Casimir inequalities for a spin-(3/2, ½, ½) Heisenberg strip with three sites, one heptagon and one octagon per cell

Each cell n ∈ ℤ has spins aₙ, bₙ and cₙ of lengths 3/2, ½ and ½ (ħ = 1), and

H = Σₙ [aₙ·bₙ + aₙ·bₙ₊₁ + 2 (bₙ·cₙ + cₙ·aₙ₊₂)].

Bound the ground-state energy per cell, e, in exact rationals by adding angular momenta.

Bounds and percentage ranges are rounded outwards (lower ends down, upper ends up), but a fraction's decimal after ≈ is rounded to the nearest. The gap and percentages come from the printed bounds.

Averaged over n, let x = ⟨aₙ·bₙ⟩, y = ⟨aₙ·bₙ₊₁⟩, z = ⟨bₙ·cₙ⟩ and u = ⟨cₙ·aₙ₊₂⟩, so that e = x + y + 2z + 2u. A block here is two groups of spins, with one coupling inside each and one between them. The pairs in a group of total length A add up to [A(A + 1) − Σs(s + 1)]/2, and groups of lengths A ≥ B have a scalar product in [−B(A + 1), AB]. A block's lowest level is a linear inequality on the means, and a linear program combines these.

Single bonds give x ≥ −5/4, y ≥ −5/4, z ≥ −3/4 and u ≥ −5/4, so e ≥ −5/4 − 5/4 − 3/2 − 5/2 = −13/2 = −6.5.

Blocks of three spins:
- b₂·(a₁ + a₂) ≥ −½×(3 + 1), so x + y ≥ −2 (the last optimum had −5/2).
- c₁·(b₁ + a₃) ≥ −½×(2 + 1), so z + u ≥ −3/2 (was −2).
Then e = (x + y) + 2(z + u) ≥ −2 − 3 = −5. An optimal point is x = −1, y = −1, z = −1/2, u = −1. Such blocks of four, five or six gain nothing in x, y, z and u alone.

Bring in the uncoupled p = ⟨aₙ·cₙ⟩, q = ⟨aₙ·aₙ₊₁⟩, r = ⟨cₙ·cₙ₊₁⟩ and t = ⟨aₙ·cₙ₊₁⟩, which must cancel in the end:
- With a₁ + a₂ + c₂ of length ½, 3/2, 5/2 or 7/2, 7 b₂·(a₁ + a₂ + c₂) + a₁·a₂ + a₁·c₂ + a₂·c₂ is at least −21/4 − 15/4 = −9, −35/4 − 9/4 = −11, −49/4 + 1/4 = −12 or −63/4 + 15/4 = −12, so 7x + 7y + 7z + p + q + t ≥ −12.
- With a₁ + a₂ of length 0, 1, 2 or 3, 6 b₂·(a₁ + a₂) + a₁·a₂ is at least 0 − 15/4 = −15/4, −6 − 11/4 = −35/4, −9 − 3/4 = −39/4 or −12 + 9/4 = −39/4, so 6x + 6y + q ≥ −39/4.
- With c₁ + c₂ + a₃ of length ½, 3/2 or 5/2, −a₂·(c₁ + c₂ + a₃) + c₁·c₂ + c₁·a₃ + c₂·a₃ is at least −3/4 − 9/4 = −3, −9/4 − 3/4 = −3 or −15/4 + 7/4 = −2, so u − p − q + r ≥ −3.
- With a₁ + c₁ of length 1 or 2, −4 c₂·(a₁ + c₁) + a₁·c₁ is at least −2 − 5/4 = −13/4 or −4 + 3/4 = −13/4, so p − 4r − 4t ≥ −13/4.
- c₁·c₂ ≤ ½×½, so r ≤ 1/4.
Then e = (2/17)(7x + 7y + 7z + p + q + t) + (1/34)(6x + 6y + q) + (20/17)(z + u) + (23/34)u + (5/34)(u − p − q + r) + (1/34)(p − 4r − 4t) − (1/34)r ≥ −24/17 − 39/136 − 30/17 − 115/136 − 15/34 − 13/136 − 1/136 = −165/34 ≈ −4.8529. An optimal point is x = −83/68, y = −43/68, z = −1/4, u = −5/4, p = 43/68, q = 93/68, r = 1/4, t = 49/68.

All two-group blocks of up to six among nine consecutive spins (ordered a₁, b₁, c₁, a₂, …), with 24 unknowns, give e ≥ −4.8338 from 18 inequalities, a separate certificate that is not printed. The uncoupled p, q, r and t were picked with hindsight, by trying subsets of the means in this program's certificate.

From above, take products of blocks in which two groups at full length are coupled to their least total spin. The projection theorem gives the moments, and a bond between blocks has their product. Periods of 1, 2 and 3 cells were searched.
- Single spins, repeated every cell: point a₁ up and b₁, c₁ down. Then x = −3/4, y = −3/4, z = 1/4 and u = −3/4, so e ≤ −5/2 = −2.5.
- Pairs, repeated every cell: couple a₃ with c₁ to total spin 1, pointing up, so that ⟨c₁·a₃⟩ = −5/4, ⟨aᶻ₃⟩ = 5/4 and ⟨cᶻ₁⟩ = −1/4; point b₁ down. Then x = −5/8, y = −5/8, z = 1/8 and u = −5/4, so e ≤ −7/2 = −3.5.
- Up to five spins, repeated every cell: couple a₃ with c₁ + b₃ (spin 1) to total spin ½, pointing up, so that, for example, ⟨c₁·a₃⟩ = −5/4, ⟨aᶻ₃⟩ = 5/6 and ⟨cᶻ₁⟩ = −1/6. Then x = −5/4, y = −5/36, z = 1/36 and u = −5/4, so e ≤ −23/6 ≈ −3.8333.

Numerically, locally translation-invariant density matrices on 9 spins certify e ≥ −4.624 (2 s for the best cluster tried), and a matrix-product state of bond dimension 32 certifies e ≤ −4.476 (2 s). The gap between the rational bounds −4.8338 (from all two-group blocks) and −23/6 is 1.00, about 22% of |e| ≈ 4.476. By the numerical bounds, the rational lower bound's own error is 20 to 36% of that gap.

The matrix-product state has x = −0.789, y = −0.870, z = −0.225, u = −1.184, p = 0.250, q = 0.940, r = 0.063 and t = 0.412 (uncertified). Its excess over −165/34, which includes its own error, is the sum of each inequality's slack times its multiplier:

inequality | slack | multiplier | product
7x + 7y + 7z + p + q + t ≥ −12 | 0.414 | 2/17 | 0.049
6x + 6y + q ≥ −39/4 | 0.736 | 1/34 | 0.022
z + u ≥ −3/2 | 0.091 | 20/17 | 0.107
u ≥ −5/4 | 0.066 | 23/34 | 0.045
u − p − q + r ≥ −3 | 0.689 | 5/34 | 0.101
p − 4r − 4t ≥ −13/4 | 1.600 | 1/34 | 0.047
r ≤ 1/4 | 0.187 | 1/34 | 0.006

These products, from the rounded means, add up to 0.377.